Cluster expansion of a lattice gas on the stacked triangular lattice: how to share the energy among clusters

The infinite stacked triangular lattice consists of the integer points (x, y, z), with metric R² = x² + xy + y² + 2z². Each site has an occupation n = 0 or 1, and H = Σ V nᵢnⱼ + Σ W nᵢnⱼnₖ + Σ Y nᵢnⱼnₖnₗ − Σ μ nᵢ, counting each pair once, with couplings labelled by symmetry class. W acts on every image of the equilateral triangle (0,0,0), (1,0,0), (0,1,0) (2 per site). Y acts on every image of the rhombus (0,0,0), (1,0,0), (0,1,0), (1,1,0) (3 per site).

class | R² | example | pairs per site
1 | 1 | (0,0,0) to (1,0,0) | 3
2 | 2 | (0,0,0) to (0,0,1) | 1
3′ | 3 | (0,0,0) to (1,1,0), Δz = 0 | 3

Bound the ground-state energy per site, E₀, for (V₁, V₂, V₃′, W, Y, μ) = (3, 1, 1, −1, 1, 17), (3, 1, 2, 1, −1, 12) and (6, 4, 4, 2, −2, 15).

With spatial averages θ = ⟨n⟩, P = ⟨nᵢnⱼ⟩, T = ⟨nᵢnⱼnₖ⟩ and U = ⟨nᵢnⱼnₖnₗ⟩, the energy per site is E = 3V₁P₁ + V₂P₂ + 3V₃′P₃′ + 2WT + 3YU − μθ. If a cluster's energy ε averages to E over its symmetry images, then E₀ ≥ min ε. Equal shares divide each coefficient by the number of such terms in the cluster. Optimized shares, from a linear program, move weight between terms that are congruent under the lattice's symmetries. Consistent marginals also allow differences of congruent products that are not in H, which average to zero too. Every bound is checked exactly on all states. The clusters need not be nested, and a site's letter also stands for its value.

sites | cluster | terms in θ, P₁, P₂, P₃′, T, U | states up to symmetry
5 | a (0,0,0), b (1,0,0), c (0,1,0), d (1,1,0), e (1,0,1) | 5, 5, 1, 1, 2, 1 | 24
8 | a (0,0,0), b (1,0,0), c (0,1,0), d (1,1,0), e (0,0,1), f (1,0,1), g (0,1,1), k (1,1,1) | 8, 10, 4, 2, 4, 2 | 58
10 | a (0,0,0), b (1,0,0), c (2,0,0), d (0,1,0), e (1,1,0), f (0,0,1), g (1,0,1), k (2,0,1), l (0,1,1), m (1,1,1) | 10, 14, 5, 4, 6, 4 | 288
14 | a (1,0,0), b (2,0,0), c (0,1,0), d (1,1,0), e (2,1,0), f (0,2,0), g (1,2,0), k (1,0,1), l (2,0,1), m (0,1,1), o (1,1,1), p (2,1,1), r (0,2,1), s (1,2,1) | 14, 24, 7, 12, 12, 12 | 904

The 5-site cluster can be checked by hand. The table below lists its states up to symmetry, with their sums of the terms in θ, P₁, P₂, P₃′, T, U, and their energies.
For (3, 1, 1, −1, 1, 17), equal shares for (θ, P₁, P₂, P₃′, T, U) are (−17/5, 9/5, 1, 3, −1, 3), which gives ε₁ ≥ −42/5. Adding (12/5)e − (36/35)(a + d) + (17/35)c − (29/35)b − (11/35)(ac + cd) + (22/35)bc, which averages to 0, gives ε₁′ ≥ −48/7.
For (3, 1, 2, 1, −1, 12), equal shares are (−12/5, 9/5, 1, 6, 1, −3), which gives ε₂ ≥ −27/5. Adding (12/5)e − (51/35)(a + d) − (3/35)c + (3/5)b + (24/35)(ac + cd) − (48/35)bc, which averages to 0, gives ε₂′ ≥ −27/7.
For (6, 4, 4, 2, −2, 15), equal shares are (−3, 18/5, 4, 12, 2, −6), which gives ε₃ ≥ −6. Adding 3e − (6/7)(a + d) − (24/35)c − (3/5)b + (3/35)(ac + cd) − (6/35)bc, which averages to 0, gives ε₃′ ≥ −27/7.

abcde | sums of its terms | 5ε₁ | 35ε₁′ | 5ε₂ | 35ε₂′ | 5ε₃ | 35ε₃′
00000 | 0, 0, 0, 0, 0, 0 | 0 | 0 | 0 | 0 | 0 | 0
00001 | 1, 0, 0, 0, 0, 0 | −17 | −35 | −12 | 0 | −15 | 0
00010 | 1, 0, 0, 0, 0, 0 | −17 | −155 | −12 | −135 | −15 | −135
00011 | 2, 0, 0, 0, 0, 0 | −34 | −190 | −24 | −135 | −30 | −135
00100 | 1, 0, 0, 0, 0, 0 | −17 | −102 | −12 | −87 | −15 | −129
00101 | 2, 0, 0, 0, 0, 0 | −34 | −137 | −24 | −87 | −30 | −129
00110 | 2, 1, 0, 0, 0, 0 | −25 | −205 | −15 | −135 | −12 | −135
00111 | 3, 1, 0, 0, 0, 0 | −42 | −240 | −27 | −135 | −27 | −135
01000 | 1, 0, 0, 0, 0, 0 | −17 | −148 | −12 | −63 | −15 | −126
01001 | 2, 0, 1, 0, 0, 0 | −29 | −148 | −19 | −28 | −10 | 14
01010 | 2, 1, 0, 0, 0, 0 | −25 | −240 | −15 | −135 | −12 | −135
01011 | 3, 1, 1, 0, 0, 0 | −37 | −240 | −22 | −100 | −7 | 5
01100 | 2, 1, 0, 0, 0, 0 | −25 | −165 | −15 | −135 | −12 | −135
01101 | 3, 1, 1, 0, 0, 0 | −37 | −165 | −22 | −100 | −7 | 5
01110 | 3, 3, 0, 0, 1, 0 | −29 | −240 | −4 | −85 | 19 | 55
01111 | 4, 3, 1, 0, 1, 0 | −41 | −240 | −11 | −50 | 24 | 195
10010 | 2, 0, 0, 1, 0, 0 | −19 | −205 | 6 | −60 | 30 | 150
10011 | 3, 0, 0, 1, 0, 0 | −36 | −240 | −6 | −60 | 15 | 150
10110 | 3, 2, 0, 1, 0, 0 | −18 | −203 | 12 | 27 | 51 | 279
10111 | 4, 2, 0, 1, 0, 0 | −35 | −238 | 0 | 27 | 36 | 279
11010 | 3, 2, 0, 1, 0, 0 | −18 | −227 | 12 | 3 | 51 | 276
11011 | 4, 2, 1, 1, 0, 0 | −30 | −227 | 5 | 38 | 56 | 416
11110 | 4, 5, 0, 1, 2, 1 | −3 | −105 | 22 | 70 | 80 | 455
11111 | 5, 5, 1, 1, 2, 1 | −15 | −105 | 15 | 105 | 85 | 595

For (3, 1, 1, −1, 1, 17), take vacancies only at (0,0,0), with periods (1,0,1), (1,0,−1), (0,2,0) (4-site cell, space group Fmmm). Its moments (θ, P₁, P₂, P₃′, T, U) are (3/4, 1/2, 1/2, 1/2, 1/4, 0), so E₀ ≤ −27/4. The table gives a lowest state of each cluster under equal shares, and its lower bounds. Gaps, in brackets, are relative to the ordering energy (a uniformly random configuration’s energy minus this one’s), −85/16 + 27/4 = 23/16. An entry “same” repeats the bound to its left.

sites | lowest state | equal | optimized | marginals
5 | 00111 | −42/5 (115%) | −48/7 (7.5%) | same
8 | 01111110 | −157/20 (77%) | −48/7 (7.5%) | −41/6 (5.8%)
10 | 1010111100 | −997/140 (26%) | −48/7 (7.5%) | −41/6 (5.8%)
14 | 01101101011101 | −293/42 (16%) | −27/4 | same

So E₀ = −27/4. On 5 sites equal shares pick 00111, which, averaged over the cluster's symmetries, gives ⟨a⟩ = 1/2 but ⟨e⟩ = 1, although these are congruent. On 8 sites optimized shares still allow 00111100 (3/7), 00111110 (2/7) and 01111001 (2/7), which give ⟨abfg⟩ = 1/28 but ⟨abeg⟩ = 0.

For (3, 1, 2, 1, −1, 12), take particles only where y + z ≡ 0 mod 2 (2-site cell, space group Immm). Its moments are (1/2, 1/6, 0, 1/6, 0, 0), so E₀ ≤ −7/2. Gaps, in brackets, are relative to the ordering energy, −31/16 + 7/2 = 25/16.

sites | lowest state | equal | optimized | marginals
5 | 00111 | −27/5 (122%) | −27/7 (23%) | same
8 | 00111100 | −21/5 (45%) | −27/7 (23%) | −26/7 (14%)
10 | 1010010100 | −22/5 (58%) | −27/7 (23%) | −26/7 (14%)
14 | 00101000101010 | −99/28 (2.3%) | −7/2 | same

So E₀ = −7/2. On 8 sites optimized shares still allow 00010110 (2/7), 00011010 (2/7) and 00111100 (3/7), which give ⟨abg⟩ = 3/28 but ⟨afg⟩ = 1/14.

For (6, 4, 4, 2, −2, 15), take particles only at (0,0,0), with periods (1,0,1), (1,0,−1), (0,2,0) (4-site cell, space group Fmmm). Its moments are (1/4, 0, 0, 0, 0, 0), so E₀ ≤ −15/4. Gaps, in brackets, are relative to the ordering energy, 9/8 + 15/4 = 39/8.

sites | lowest state | equal | optimized | marginals
5 | 00011 | −6 (46%) | −27/7 (2.2%) | same
8 | 00111100 | −39/10 (3.1%) | −27/7 (2.2%) | −23/6 (1.7%)
10 | 0001110100 | −33/7 (20%) | −27/7 (2.2%) | −23/6 (1.7%)
14 | 00101000100010 | −30/7 (11%) | −15/4 | same

So E₀ = −15/4.

The linear programs for the two largest clusters took 0.1 s on 10 sites and 0.4 s on 14 sites.